A two-electron ZnSe quantum dot in a magnetic field

Two electrons move in a continuous plane with ħω₀ = 2 meV of parabolic confinement and a perpendicular field of 0.7 T. ZnSe is modelled by one band with m* = 0.16, dielectric constant 9 and |g*| = 1.1, taking 1 hartree = 27211.4 meV and μ_B = 0.057884 meV/T as exact. Is the ground state a singlet or a triplet?

Bounds on ε, on energies and on the fields at which levels change order are rounded outwards (lower ones down, upper ones up). Percentages come from the printed bounds.

In meV, ½ħω_c = 0.057884 × 0.7/0.16 = 0.253243, ħω = √(2² + 0.253243²) = 2.01597, and the effective hartree is 27211.4 × 0.16/9² = 53.7509. So the relative motion is p² + r²/4 + λ/r with λ = √(53.7509/2.01597) = 5.16358. If λ/r raises its lowest level of angular momentum m by ε, the energy is 2.01597(2 + m + ε) − 0.253243m, less 1.1 × 0.057884 × 0.7 = 0.044571 for the triplets of odd m. Only m ≥ 0 can win.

In the free state, Bazley gives ε ≥ min(λ/⟨r⟩, 2), and first order ε ≤ λ⟨r⟩/(2m + 1). The tangent 1/r ≥ 3/2a − r²/2a³ leaves an oscillator.
m | ⟨r⟩ | Bazley | a | tangent | first order
0 | √(π/2) | 2.000 | 2.3 | 3.3676 + 1(√0.1512 − 1), so 2.756 | 6.472
1 | (3/2)√(π/2) | 2.000 | 2.6 | 2.9790 + 2(√0.4124 − 1), so 2.263 | 3.236
2 | (15/8)√(π/2) | 2.000 | 2.8 | 2.7662 + 3(√0.5296 − 1), so 1.949 | 2.427

Now let f be that state times n powers of r. Rayleigh–Ritz gives upper bounds, and the inner projection λ/r ≥ λ|g⟩⟨g|r|g⟩⁻¹⟨g|, on the functions g = (free Hamiltonian − energy)f, gives lower ones.
m | at λ = 0 | simple bounds | n = 8
0 | 4.032 | [9.587, 17.080] | [10.90246, 10.90247]
1 | 5.750 | [10.312, 12.274] | [11.06548, 11.06549]
2 | 7.557 | [11.589, 12.451] | [11.95861, 11.95862]
The tangent at a = 3.1 puts m = 3 above 12.766 even with the Zeeman term, and rises by about 1.4 for each further m. So the ground state is the m = 0 singlet, with the m = 1 triplet 0.16301 to 0.16303 meV higher. Of the listed m, the simple bounds would leave m = 0, 1 and 2 open.

The first five m have these energies at other fields, where a higher m may lie lower.
B (T) | ħω | λ | m = 0 | m = 1 | m = 2 | m = 3 | m = 4
0 | √(4 + 0²) = 2.000 | 5.184 | [10.835, 10.836] | [11.291, 11.292] | [12.382, 12.383] | [13.798, 13.799] | [15.391, 15.392]
0.175 | √(4 + 0.06331²) = 2.001 | 5.183 | [10.839, 10.840] | [11.221, 11.222] | [12.260, 12.261] | [13.603, 13.604] | [15.145, 15.146]
0.35 | √(4 + 0.1266²) = 2.004 | 5.179 | [10.851, 10.852] | [11.160, 11.161] | [12.149, 12.150] | [13.420, 13.421] | [14.912, 14.913]
1.05 | √(4 + 0.3799²) = 2.036 | 5.138 | [10.985, 10.986] | [11.006, 11.007] | [11.808, 11.809] | [12.807, 12.808] | [14.118, 14.119]
1.4 | √(4 + 0.5065²) = 2.063 | 5.104 | [11.100, 11.101] | [10.980, 10.981] | [11.696, 11.697] | [12.569, 12.570] | [13.799, 13.800]
2.1 | √(4 + 0.75973²) = 2.1394 | 5.012 | [11.420, 11.421] | [11.025, 11.026] | [11.584, 11.585] | [12.221, 12.222] | [13.310, 13.311]

These selected pairs of levels provably change order:
m | n | between (T) | width/upper end | time
0 and 1 | 2 | not resolved | – | –
0 and 1 | 3 | 1.044 and 1.127 | 7.4% | 0.24 s
0 and 1 | 4 | 1.09986 and 1.10013 | 0.025% | 0.21 s
0 and 1 | 6 | 1.09997 and 1.09998 | 0.00091% | 0.18 s
1 and 3 | 8 | 4.83638 and 4.83640 | 0.00041% | 0.25 s
1 and 2 | 8 | 5.64784 and 5.64785 | 0.00018% | 0.30 s